Partition function of an Ising spin glass on a random cubic graph

Spins σ = ±1 on sites a to n have H = −ΣJσσ′ over 21 bonds.
J = 1: aj, bi, di, dl, ef, em, fl, gm
J = −1: ag, ak, bc, bj, ch, cn, de, fm, gk, hi, hn, jk, ln
Bound ln Z at kT = 2.

Bounds are rounded outwards (lower ones down, upper ones up), and the gaps between them come from the printed numbers.

As a trial state, keep only the tree ak, bc, bi, bj, cn, de, di, em, fl, gm, hi, jk, ln. Correlations multiply along it, with t = tanh(1/2) = 0.4621, so the other bonds' J⟨σσ⟩ are: ag via kjbidem, −t⁸; aj via k, t²; ch via bi, −t³; dl via ibcn, −t⁵; ef via dibcnl, t⁷; fm via lncbide, −t⁸; gk via medibj, t⁷; hn via ibc, t⁴. Gibbs–Bogoliubov adds (t² − t³ + t⁴ − t⁵ + 2t⁷ − 2t⁸)/T to 14 ln 2 + 13 ln cosh(1/2), so ln Z ≥ 11.337. Retuning the tree's correlations gives 11.400, with jk moving most, to −0.69.

If a random tree contains each bond with probability ρ, then H is the mean of tree models with couplings J/ρ, and convexity bounds ln Z from above. With the two trees
ag, aj, bi, cn, di, dl, ef, fl, fm, gm, hi, hn, jk
ak, bc, bj, ch, de, di, dl, ef, em, gk, hi, jk, ln
equally likely, ln Z ≤ 14 ln 2 + 8 ln cosh(1) + 5 ln cosh(1/2) ≤ 13.775. Over all 19,472 spanning trees, ρ is the effective resistance: it runs from 1/2 on ak to about 0.81 on bj. The unrounded values give 13.586.

Any n sites can hold Σρ ≤ n − 1, and within that limit the best ρ evens out |J|/ρ. Taking the densest part each time, and then contracting it, gives the bonds among a, g, j, k, with Σ|J| = 5 for three tree bonds; then the rest, with Σ|J| = 16 for ten tree bonds. So ln Z ≤ 14 ln 2 + 3 ln cosh(5/6) + 10 ln cosh(4/5) ≤ 13.552, whatever the signs.

Splitting Z by the relative signs of some spins merges them into one, which feels the sum of their fields. Each line bounds one branch's ln Z with its own best ρ, after any constant ΣJσσ′/T among the merged spins.
a = k: field −2g; −1/2 + 13 ln 2 + ln cosh(1) + 9 ln cosh(7/9) + 2 ln cosh(1/2) ≤ 11.6702
a = −k: field 2j; 1/2 + 13 ln 2 + ln cosh(1) + 9 ln cosh(7/9) + 2 ln cosh(1/2) ≤ 12.6702
a = k = j: field −b − 2g; −1/2 + 12 ln 2 + ln cosh(1) + 10 ln cosh(4/5) ≤ 11.1591
a = k = −j: field b − 2g; −1/2 + 12 ln 2 + ln cosh(1) + 10 ln cosh(4/5) ≤ 11.1591
a = −k = j: field −b; 3/2 + 12 ln 2 + 9 ln cosh(7/9) + 2 ln cosh(1/2) ≤ 12.5433
a = −k = −j: field b; −1/2 + 12 ln 2 + 9 ln cosh(7/9) + 2 ln cosh(1/2) ≤ 10.5433
a = k = j = c: field −2b − 2g − h − n; −1/2 + 11 ln 2 + 2 ln cosh(1) + 8 ln cosh(7/8) ≤ 10.729
a = k = j = −c: field −2g + h + n; −1/2 + 11 ln 2 + ln cosh(1) + 8 ln cosh(13/16) + ln cosh(1/2) ≤ 10.072
a = k = −j = c: field −2g − h − n; −1/2 + 11 ln 2 + ln cosh(1) + 8 ln cosh(13/16) + ln cosh(1/2) ≤ 10.072
a = k = −j = −c: field 2b − 2g + h + n; −1/2 + 11 ln 2 + 2 ln cosh(1) + 8 ln cosh(7/8) ≤ 10.729
a = −k = j = c: field −2b − h − n; 3/2 + 11 ln 2 + ln cosh(1) + 3 ln cosh(5/6) + 5 ln cosh(4/5) + ln cosh(1/2) ≤ 12.072
a = −k = j = −c: field h + n; 3/2 + 11 ln 2 + 8 ln cosh(3/4) + 2 ln cosh(1/2) ≤ 11.431
a = −k = −j = c: field −h − n; −1/2 + 11 ln 2 + 8 ln cosh(3/4) + 2 ln cosh(1/2) ≤ 9.431
a = −k = −j = −c: field 2b + h + n; −1/2 + 11 ln 2 + ln cosh(1) + 3 ln cosh(5/6) + 5 ln cosh(4/5) + ln cosh(1/2) ≤ 10.072
The table sums Z over these branches and those of further splits, giving each its own retuned tree for the lower bound. The spins are picked greedily for the upper bound, in an untimed search. Gaps are relative to ln Z − 14 ln 2, which by enumeration is 2.196.
spins merged | ln Z ≥ | ln Z ≤ | gap | time
ak | 11.545 | 12.984 | 66% | 0.1 s
akj | 11.494 | 13.036 | 70% | 0.2 s
akjc | 11.561 | 12.999 | 65% | 0.5 s
akjcn | 11.673 | 12.622 | 43% | 0.7 s
akjcni | 11.694 | 12.607 | 42% | 1 s
akjcnid | 11.778 | 12.357 | 26% | 2 s
akjcnidf | 11.870 | 12.160 | 13% | 2 s

Of four rings of 3 bonds, agk, chn and efm are frustrated; of three rings of 4 bonds, all are frustrated. Enumeration gives the levels −13 (×14), −11 (×116), −9 (×430), −7 (×992), … and ln Z = 11.900. Bethe's choice ρ = 1 gives 12.226, which the bounds already show to be too high. At other temperatures, without branching, ln Z is bounded as follows.
T | tree ≥ | exact | reweighted ≤
8 | 9.80 | 9.86 | 9.97
4 | 10.12 | 10.31 | 10.74
1 | 15.89 | 16.71 | 22.20
1/2 | 27.75 | 28.79 | 42.72